Ground-state phase diagram of the hard-core lattice gas on the checkerboard lattice

The infinite checkerboard lattice consists of the integer points (x, y) with x + y odd, with metric R² = x² + y². Only symmetries that also keep the grid of points with x and y both even count. Each site has an occupation n = 0 or 1, and H = Σ V nᵢnⱼ − Σ μ nᵢ, counting each pair once, with couplings labelled by symmetry class. No two particles may form a pair of class 1.

class | R² | example | pairs per site
1 | 2 | (1,0) to (0,1) | 2
2 | 4 | (−1,0) to (1,0) | 1
3 | 8 | (−1,0) to (1,2) | 2

Bound the ground-state energy per site, E₀, for all real V₂, V₃ and μ.

With spatial averages θ = ⟨n⟩ and P = ⟨nᵢnⱼ⟩, the energy per site is E = −μθ + V₂P₂ + 2V₃P₃. An inequality that holds in every state of a small cluster can be averaged over all the cluster's symmetry images. That makes it a linear constraint on these moments in any configuration, periodic or not. Below, a, b, c, … are the values on a cluster's sites, in order, and brackets give the classes of their pairs.

On the pair a (−1,0), b (1,0) [in class 2], L₁ = ⟨b(1−a)⟩ = θ − P₂ ≥ 0.
On (−1,0), (1,2) [in class 3], L₂ = ⟨a(1−b)⟩ = θ − P₃ ≥ 0.
On the square a (0,−1), b (−1,0), c (1,0), d (0,1) [ab, ac, bd, cd excluded; ad, bc in class 2], the integer N = a+b+c+d has ⟨N⟩ = 4θ and ⟨N²⟩ = 4θ + 4P₂, so (N−1)(N−2) ≥ 0 gives L₃ = 1 − 4θ + 2P₂ ≥ 0.
On a (−1,0), b (1,0), c (−2,1), d (0,1), e (1,2) [ac, ad, bd, de excluded; ab in 2; be, cd in a further class 2′, with R² = 4; ae in 3; bc, ce in a further class 4, with R² = 10], N = 2a−b+c+d+e has ⟨N⟩ = 4θ and ⟨N²⟩ = 8θ − 4P₂ + 4P₃, so (N−1)(N−2) ≥ 0 gives L₄ = 1 − 2θ − 2P₂ + 2P₃ ≥ 0.

These, with the obvious P₂ ≥ 0 and P₃ ≥ 0, enclose a polytope with 6 vertices. As E is linear, its least value at a vertex bounds E₀ from below.

vertex | k with Lₖ = 0 | θ | P₂ | P₃ | E
I | 1, 2, 3, 4 | 1/2 | 1/2 | 1/2 | (V₂ + 2V₃ − μ)/2
II | 1, 2 | 0 | 0 | 0 | 0
III | 1, 4 | 1/4 | 1/4 | 0 | (V₂ − μ)/4
IV | 2, 3 | 1/4 | 0 | 1/4 | (2V₃ − μ)/4
V | 3 | 1/4 | 0 | 0 | −μ/4
VI | 3, 4 | 1/3 | 1/6 | 0 | (V₂ − 2μ)/6

Periodic structures realize these:
I: particles only where x ≡ 1 mod 2 (2-site cell).
II: the empty lattice.
III: particles only where y ≡ 0 mod 4 (4-site cell).
IV: particles only at (0,1), with periods (2,2), (2,−2) (4-site √2×√2 cell).
V: particles only where y ≡ 1 mod 4 (4-site cell).
VI: particles only where y ≡ 0 mod 3 (6-site cell).

As all 6 are realized, the bound is always exact. A realized vertex is a ground state wherever no adjacent vertex (in brackets) is lower:
I: μ ≥ V₂ + 2V₃ (II), μ ≥ V₂ + 4V₃ (III), μ ≥ 2V₂ + 2V₃ (IV), μ ≥ 2V₂ + 6V₃ (VI).
II: V₂ + 2V₃ ≥ μ (I), V₂ ≥ μ (III), 2V₃ ≥ μ (IV), μ ≤ 0 (V).
III: V₂ + 4V₃ ≥ μ (I), μ ≥ V₂ (II), V₂ + μ ≤ 0 (VI).
IV: 2V₂ + 2V₃ ≥ μ (I), μ ≥ 2V₃ (II), V₃ ≤ 0 (V).
V: μ ≥ 0 (II), V₃ ≥ 0 (IV), 2V₂ ≥ μ (VI).
VI: 2V₂ + 6V₃ ≥ μ (I), V₂ + μ ≥ 0 (III), μ ≥ 2V₂ (V).

The last table starts from the box in which each moment has its own range, and admits the Lₖ by cluster size. It counts the region's vertices and those that a structure realizes. The searches whose results were kept took under 0.01 s, with candidate clusters and inequalities already listed.

inequalities | vertices | realized | relative volume
none | 8 | 1 | 82.3
up to 2 sites | 5 | 1 | 27.4
up to 4 sites | 5 | 4 | 1.29
up to 5 sites | 6 | 6 | 1.00